Casimir bounds for a Heisenberg magnet on an infinite decorated chain of four sites per cell

Site i has spin sᵢ and spin vector Sᵢ (ħ = 1). H is the sum of h over all shifts of the site numbers by multiples of 4. Enclose the ground-state energy per cell, e₀, for
  (a) h = 2S₁·S₂ + 3S₁·S₄ + S₂·S₃ + S₂·S₅ + S₃·S₄ + 3S₄·S₅ + S₄·S₆, with spin 5/2 on sites 1, 2 and 4; 1/2 on site 3
  (b) h = 2S₁·S₂ + S₁·S₄ + 2S₂·S₃ + S₂·S₅ + 2S₃·S₄ + 2S₄·S₅ + 2S₄·S₆, with all spins 1/2
  (c) h = 4S₁·S₂ + S₁·S₄ + 4S₂·S₃ + 4S₂·S₅ + S₃·S₄ + 5S₄·S₅ + 5S₄·S₆, with all spins 1/2

Bounds are rounded outwards (lower ones down, upper ones up). Percentages come from the rounded numbers as printed.

(a) Giving each term its own lowest eigenvalue, e₀ ≥ −91. Larger blocks can do better, and the addition of angular momenta solves some of them. Translates of a term count as the same term.

If the spins of two groups of sites add up to p ≥ q, the scalar product of their spin vectors is at least −q(p + 1). Allowing stars (a site with some of its neighbours), write h as the sum of the left sides in
  S₂·S₃ ≥ −(1/2)·(7/2) = −7/4
  S₅·(S₄ + S₆ + S₈) ≥ −(5/2)·(17/2) = −85/4
  S₅·(S₂ + S₄ + S₆ + S₈) ≥ −(5/2)·11 = −55/2
  S₄·(S₁ + S₃ + S₅ + S₆) ≥ −(5/2)·9 = −45/2
The shared terms add up: 1 + 1 + 1 = 3 for S₄·S₅, S₁·S₄; 1 + 1 = 2 for S₁·S₂. So e₀ ≥ −73.

Over all pairs of a group with total spin S, Σ Sᵢ·Sⱼ = [S(S+1) − Σ sᵢ(sᵢ+1)]/2. Allowing fully connected groups, write h as the sum of the left sides in
  S₁·S₄ ≥ −(5/2)·(7/2) = −35/4
  S₂·S₃ ≥ −7/4
  S₅·(S₂ + S₄ + S₆ + S₈) ≥ −55/2
  S₄·(S₁ + S₃ + S₅) ≥ −(5/2)·(13/2) = −65/4
  S₄·S₅ + S₄·S₆ + S₅·S₆ ≥ (3/4 − 3·(35/4))/2 = −51/4
Here 1 + 1 + 1 = 3 for S₁·S₄, S₄·S₅; 1 + 1 = 2 for S₁·S₂. So e₀ ≥ −67. Allowing bipartite blocks (two groups with every bond between them) gains nothing.

For an upper bound, take the state, repeated every eight sites, with
  S₉ + S₁₁ (spin 3) and S₈ + S₁₀ + S₁₂ (spin 15/2) coupled to spin 9/2 up, with scalar product −51/2 and ⟨S₈ᶻ⟩ = ⟨S₁₀ᶻ⟩ = ⟨S₁₂ᶻ⟩ = 51/22, ⟨S₉ᶻ⟩ = −45/22, ⟨S₁₁ᶻ⟩ = −9/22
  S₅ᶻ = −5/2, S₆ᶻ = 5/2, S₇ᶻ = −1/2
In a group of sites at its largest spin p, Sᵢ acts as sᵢ/p times the group's spin, and an inner bond gives sᵢsⱼ. The moments follow from a rule: if spins p and q are coupled to total spin S with Sᶻ = S, the first has the mean z component [S(S+1) + p(p+1) − q(q+1)]/(2S + 2). A bond between separate factors of the state gives ⟨Sᵢᶻ⟩⟨Sⱼᶻ⟩. Two cells give e₀ ≤ [2·(−85/12) + 3·(−85/12) − 17/12 + (51/22)·(−5/2) − 17/12 + 3·(51/22)·(−5/2) + (51/22)·(5/2) + 2·(−5/2)·(5/2) + 3·(−5/2)·(51/22) + (5/2)·(−1/2) + (5/2)·(−45/22) + (−1/2)·(51/22) + 3·(−85/12) + 25/4]/2 = −2377/44 ≤ −54.0227.

Hence −67 ≤ e₀ ≤ −54.0227, a gap of 24% of the trial energy's depth below the spectrum's mean (at 0).

(b) Term by term, e₀ ≥ −9.

Allowing stars, write h as the sum of the left sides in
  S₂·(S₁ + S₃) ≥ −(1/2)·2 = −1
  S₆·(S₄ + S₅ + S₇ + S₉) ≥ −(1/2)·3 = −3/2
  S₄·(S₃ + S₅) ≥ −1
  S₄·(S₁ + S₃ + S₅ + S₆) ≥ −3/2
Here 1 + 1 = 2 for S₁·S₂, S₂·S₃, S₄·S₆, S₃·S₄, S₄·S₅. So e₀ ≥ −5.

Allowing fully connected groups, write h as the sum of the left sides in
  (1/2)S₅·(S₂ + S₄ + S₆ + S₈) ≥ −(1/2)·(1/2)·3 = −3/4
  (1/2)S₆·(S₄ + S₅ + S₇ + S₉) ≥ −3/4
  (3/2)S₃·(S₂ + S₄) ≥ −(3/2)·(1/2)·2 = −3/2
  (1/2)S₄·(S₁ + S₃ + S₅ + S₆) ≥ −3/4
  S₄·S₅ + S₄·S₆ + S₅·S₆ ≥ (3/4 − 3·(3/4))/2 = −3/4
Here 1/2 + 1/2 = 1 for S₂·S₅, S₁·S₄; 1/2 + 1/2 + 1 = 2 for S₄·S₅, S₁·S₂, S₄·S₆; 1/2 + 3/2 = 2 for S₂·S₃; 3/2 + 1/2 = 2 for S₃·S₄. So e₀ ≥ −9/2 = −4.5. Allowing bipartite blocks gains nothing.

For an upper bound, take the state, repeated every four sites, with
  S₂ + S₄ (spin 1) and S₁ + S₃ (spin 1) coupled to spin 0, with scalar product −2
This gives ⟨h⟩ = 2·(−1/2) − 1/2 + 2·(−1/2) + 2·(−1/2) = −7/2 = −3.5.

Hence −4.5 ≤ e₀ ≤ −3.5, a gap of 29% of the trial energy's depth below the spectrum's mean (at 0). A ring of 12 sites gives −3.770 (uncertified).

(c) Term by term, e₀ ≥ −18.

Allowing stars, write h as the sum of the left sides in
  4S₅·S₄ ≥ −4·(1/2)·(3/2) = −3
  4S₆·(S₄ + S₅ + S₇ + S₉) ≥ −4·(1/2)·3 = −6
  S₄·(S₁ + S₃ + S₅ + S₆) ≥ −3/2
Here 4 + 1 = 5 for S₄·S₅, S₄·S₆. So e₀ ≥ −21/2 = −10.5.

Allowing fully connected groups, write h as the sum of the left sides in
  4S₂·(S₃ + S₅) ≥ −4·(1/2)·2 = −4
  S₄·(S₁ + S₃ + S₅ + S₆) ≥ −3/2
  4[S₄·S₅ + S₄·S₆ + S₅·S₆] ≥ 4(3/4 − 3·(3/4))/2 = −3
Here 1 + 4 = 5 for S₄·S₅, S₄·S₆. So e₀ ≥ −17/2 = −8.5. Allowing bipartite blocks gains nothing.

For an upper bound, take the state, repeated every four sites, with
  S₃ + S₅ (spin 1) and S₂ + S₄ (spin 1) coupled to spin 0, with scalar product −2
This gives ⟨h⟩ = 4·(−1/2) + 4·(−1/2) − 1/2 + 5·(−1/2) = −7.

Hence −8.5 ≤ e₀ ≤ −7, a gap of 21% of the trial energy's depth below the spectrum's mean (at 0). A ring of 12 sites gives −7.542.